A moment bootstrap for the Kondo lattice model on the chain at n = 1

Spin-½ electrons move on an infinite one-dimensional lattice. Each site i also has a localized spin ½, labelled i′. The bonds are j–(j+1). Each site has two bonds.

  H = −Σ_bonds t T_ij + Σ_sites J_K S_i·S_i′,

with T_ij = Σ_σ (c†_iσ c_jσ + h.c.), q_i = n_i − 1 and S_i the spin at i. Here t = 1 and J_K = 0.5. There is n = 1 electron per site, and e is the ground-state energy per site. Which families of operators raise the lower bound on e most?

Bounds on e are rounded outwards (lower ones down, upper ones up). Gaps and percentages come from the rounded bounds.

For any operators O_a, the matrix ⟨O_a† O_b⟩ is positive semidefinite. The expectation values (moments) of a ground state averaged over the symmetries of H, particle–hole included, obey this. So the least energy of all symmetric moments that do, and that have the given density, is a lower bound, which a sum of squares certifies. The equation of motion
  [c_1↑, H] = −[c_0↑ + c_2↑] + 0.25(S_1′·σ c_1)↑
suggests which O to try, with σ the Pauli matrices.

Positive density matrices on single bonds, kept throughout, give e ≥ −2.01334. At that optimum the amplitudes g = ⟨c†_i↑ c_j↑⟩ around the unprimed orbital of a site have Σg² = 2 × 0.496² ≈ 0.492, above Pauli's limit ⟨n↑⟩(1 − ⟨n↑⟩) = 0.500 × 0.500 ≈ 0.250. Operators are taken from windows: those of radius 0 to 7, counted in bonds, around the site 0 hold 1, 3, 5, 7, 9, 11, 13 and 15 sites. Taking as O every c_i and c†_i in the largest window gives −1.52799. That optimum has Σg² = 2 × 0.320² ≈ 0.205. The orbital is empty, spin up, spin down or doubly occupied with probabilities 0.1241, 0.3759, 0.3759 and 0.1241, for which Cauchy–Schwarz allows 0.3759(√0.1241 + √0.1241)² ≈ 0.187, so no state has these moments. Adding b_iσ = (2n_i,−σ − 1)c_iσ and S_i′ c_i gives −1.31649. With windows of radius 0, 1, 2, 3, 5 and 7 this bound is −2.01334, −1.43437, −1.35793, −1.33441, −1.32018 and −1.31649.

Upper bounds come from trial states. Uncorrelated sites, filled at random so as to minimize just the on-site terms, have energy −0.375. A Fermi sea among frozen local spins (hardly any net spin) gives e ≤ −1.28482. Matrix-product states of bond dimension 16, 40 and 100 give e ≤ −1.29540, −1.29868 and −1.29944. A gap is the distance from a lower bound to −1.29944, relative to the energy −0.375 + 1.29944 = 0.92444 gained over the uncorrelated sites.

Each round now tries every remaining family and keeps the best. One-site operators fill the window of radius 7, and the others that of radius 6, which has 12 bonds. Here a pair i, j is a bond; a triple i, j, k is any three connected sites; l is two bonds from i. Adjoints and all spin components are included, and an index may be primed. The 3-site ρ is the density matrix of the sites 0 1 2. A ground state also has ⟨[H, O]⟩ = 0, which is tried for number-conserving O of low degree whose equation needs no new moments. Trials above a size limit were skipped. Each entry is the rise of the rounded lower bound, in percent of the distance 0.01705 from −1.31649 to the upper bound, and 0 stands for anything under 0.05.
family | new moments at first | round 1 | round 2 | round 3 | round 4 | round 5
{n_i, n_i², S_i S_i′, S_i, c†_i c_j} | 196 | 0 | 0.4 | 0.5 | 0.2 | not tried
{c_i c_i, c_i c_j} | 35 | 0 | 0.1 | 0 | 0.2 | 0.2
q_i c_j | 53 | 0 | 0.2 | 0.3 | 0.1 | 0.1
S_i c_j | 205 | 3.6 | 13.1 | 14.1 | kept | kept
c†_i c_j c_j | 53 | 0 | 0.4 | 0.6 | 0.2 | 0.2
c_i c_j c_k | 24 | 0 | 0 | 0 | 0 | 0
c_i c_l | 22 | 0 | 0 | 0 | 0 | 0
S_i c_l | 204 | 4.6 | 20.6 | kept | kept | kept
S_i S_l | 291 | 0 | 0 | 0.6 | 2.0 | kept
3-site ρ | 387 | 7.0 | kept | kept | kept | kept
⟨[H, O]⟩ = 0 | 0 | no equations | 0.4 | 0.1 | 0.1 | 0.1
Once 3-site ρ is in, the gain from S_i c_l grows from 4.6% to 20.6%. Once 3-site ρ is in, the gain from S_i c_j grows from 3.6% to 13.1%.

In the ladder each row adds to those above it. The last columns are some uncertified means at one optimum. Sums and limits use their unrounded values.
added | moments | largest matrix | seconds for this solve alone | lower bound | gap | S_i·S_i′ | T_ij | Σg² | its Cauchy–Schwarz limit
bonds only | 25 | 10 | <0.1 | −2.01334 | 77% | −0.057 | 1.985 | 0.492 | 0.250
c_i | 31 | 15 | <0.1 | −1.52799 | 25% | −0.493 | 1.281 | 0.205 | 0.187
{b_i, S_i′ c_i} | 69 | 45 | <0.1 | −1.31649 | 1.8% | −0.155 | 1.239 | 0.192 | 0.248
3-site ρ | 456 | 56 | 2 | −1.31529 | 1.7% | −0.147 | 1.242 | 0.193 | 0.248
S_i c_l | 651 | 89 | 3 | −1.31177 | 1.3% | −0.135 | 1.244 | 0.193 | 0.249
S_i c_j | 983 | 137 | 4 | −1.30936 | 1.1% | −0.126 | 1.246 | 0.194 | 0.249
S_i S_l | 1263 | 137 | 6 | −1.30902 | 1.0% | −0.125 | 1.247 | 0.194 | 0.249
{c_i c_i, c_i c_j} | 1295 | 137 | 6 | −1.30899 | 1.0% | −0.125 | 1.246 | 0.194 | 0.249
all the others at once | 2031 | 185 | 11 | −1.30861 | 0.99% | −0.123 | 1.247 | 0.194 | 0.249
A spin with two neighbours has Σ_j S_i·S_j ≥ −1. In the row 'bonds only', the unprimed orbital of a site holds a spin with probability 0.508, which allows −0.508, yet the sum is −0.746. The later rows respect this to 0.01 on that orbital.

From the bound −1.30899 after round 5, leaving out c_i costs 0.06034; {b_i, S_i′ c_i} costs 0.04521; S_i c_l costs 0.00403; S_i c_j costs 0.00266; 3-site ρ costs 0.00056; S_i S_l costs 0.00033; {c_i c_i, c_i c_j} costs 0.00003.

The gap 0.00917 of the best bound splits among the terms of H by the difference of their uncertified means:
term | coefficient per site | mean in the bound | in the best trial state | part of the gap
S_i·S_i′ | 0.5 | −0.1235 | −0.1128 | 0.0054
T_ij | −1 | 1.2469 | 1.2431 | 0.0038

Result: −1.30861 ≤ e ≤ −1.29944, a gap of 0.99%. The best mean-field energy found, −1.28482, is too high by 0.01462 to 0.02379.